Rydberg blockade on a 22-site patch of the Lieb lattice, at detuning Δ = 0

22 atoms sit on a square grid of spacing 1 (dots are empty):
  .  .  .  1  2  .  .
  .  .  .  .  3  .  .
  .  .  4  5  6  .  .
  .  .  7  .  8  .  .
  9 10 11 12 13 14 15
  .  . 16  . 17  . 18
  .  . 19 20 21  .  .
  .  . 22  .  .  .  .
A radius of 1.6 blockades 39 pairs. No such pair may be doubly excited. In units of half the Rabi frequency, H = −Σ σˣᵢ − Δk on the allowed configurations, where k counts excited atoms and Δ = 0. Bound the lowest energy E₀.

Bounds, including those on Hψ/ψ, ⟨k⟩ and the cliques' levels, are rounded outwards (lower ones down, upper ones up). Widths come from the printed bounds.

Keeping the blockade only inside the cliques {1,2,3}, {4,5,7}, {6,8}, {9}, {10,11,16}, {12,13,17}, {14,15,18}, {19,20,22}, {21} enlarges the space, which can only lower the energy. Each clique is then a superatom whose drive grows as √size, with lowest level −√3 > −1.733, −√2 > −1.415 and −√1 = −1, so E₀ ≥ −6×1.733 − 1.415 − 2×1 = −13.813.

Off-diagonal elements are ≤ 0, so E₀ ≥ min Hψ/ψ for any ψ > 0 (Barta). The N(k) configurations with k excitations leave at most F(k) atoms free to be excited. Take ψ = 0.63ᵏ. Then Hψ/ψ (last column) is lowest for an excited set that leaves the most free:
k | N | such a set | its free atoms | F | −k/0.63 − 0.63F ≥
0 | 1 | {} | {1…22} | 22 | −13.86
1 | 22 | {9} | {1…8,11…22} | 20 | −14.19
2 | 192 | {1,9} | {4…8,11…22} | 17 | −13.89
3 | 866 | {9,21,22} | {1…8,11…16,18} | 15 | −14.22
4 | 2202 | {1,4,6,9} | {11…22} | 12 | −13.91
5 | 3232 | {1,4,6,9,11} | {13,14,15,17…22} | 9 | −13.61
6 | 2695 | {1,4,6,9,21,22} | {11…16,18} | 7 | −13.94
7 | 1200 | {1,4,6,9,11,13,15} | {19,20,21,22} | 4 | −13.64
8 | 248 | {1,4,6,9,11,13,15,21} | {19,22} | 2 | −13.96
9 | 16 | {1,4,6,9,11,13,15,19,21} | {} | 0 | −14.29
So this ψ gives E₀ ≥ −14.29. From above, ψ = 0.6ᵏ weights the rows by N×0.36ᵏ ≈ 1, 7.92, 24.9, 40.4, 37.0, 19.5, 5.87, 0.940, 0.0700, 0.00162. The unrounded weights give ⟨k⟩ ≥ 3.392, so E₀ ≤ −(2/0.6)⟨k⟩ ≤ −11.30.

Now let ψ be any function of k. Barta gives E₀ ≥ −13.89 if every ratio r(k) = ψ(k+1)/ψ(k) has F(k)r(k) ≤ 13.89 − k/r(k−1). Rounding each down:
  r(0) = 13.89/22 → 0.631
  r(1) = (13.89 − 1/0.631)/20 → 0.615
  r(2) = (13.89 − 2/0.615)/17 → 0.625
  r(3) = (13.89 − 3/0.625)/15 → 0.606
  r(4) = (13.89 − 4/0.606)/12 → 0.607
  r(5) = (13.89 − 5/0.607)/9 → 0.628
  r(6) = (13.89 − 6/0.628)/7 → 0.619
  r(7) = (13.89 − 7/0.619)/4 → 0.645
  r(8) = (13.89 − 8/0.645)/2 → 0.743
and finally 13.89 − 9/0.743 ≈ 1.8 ≥ 0. This is a tridiagonal eigenproblem with squared off-diagonals (k+1)F(k) = 22, 40, 51, 60, 60, 54, 49, 32, 18. Rayleigh's upper bound replaces F(k) by its mean (k+1)N(k+1)/N(k), giving 22, 2²×192/22 ≈ 34.9, 3²×866/192 ≈ 40.6, 4²×2202/866 ≈ 40.7, 5²×3232/2202 ≈ 36.7, 6²×2695/3232 ≈ 30.0, 7²×1200/2695 ≈ 21.8, 8²×248/1200 ≈ 13.2, 9²×16/248 ≈ 5.23.

Barta's and Rayleigh's bounds, each optimized separately, with parameters counted after symmetry and widths relative to the 11.7355 that driving provably gains:
  ψ(k), from the two tridiagonal eigenvalues (9 parameters): [−13.8847, −11.3320], 22%
  a factor per excited atom (20 parameters, 0.2 s): [−13.1825, −11.7060], 13%
  × a function of k (28 parameters, 0.4 s): [−12.6873, −11.7099], 8.3%
  × a factor per free atom (42 parameters, 2 s): [−11.9110, −11.7337], 1.5%
  × pair factors at distance 2 in the blockade graph (92 parameters, 19 s): [−11.8540, −11.7342], 1.0%
  eigenvector (all 10,674 configurations): [−11.7356, −11.7355]

Elsewhere ψ(k) gives [−4.89, −4.49] at Δ = −4, [−25.07, −21.38] at Δ = 2 and [−180.90, −180.26] at Δ = 20. For large Δ the ends approach −9Δ − 18/Δ and −9Δ − 5.23/Δ.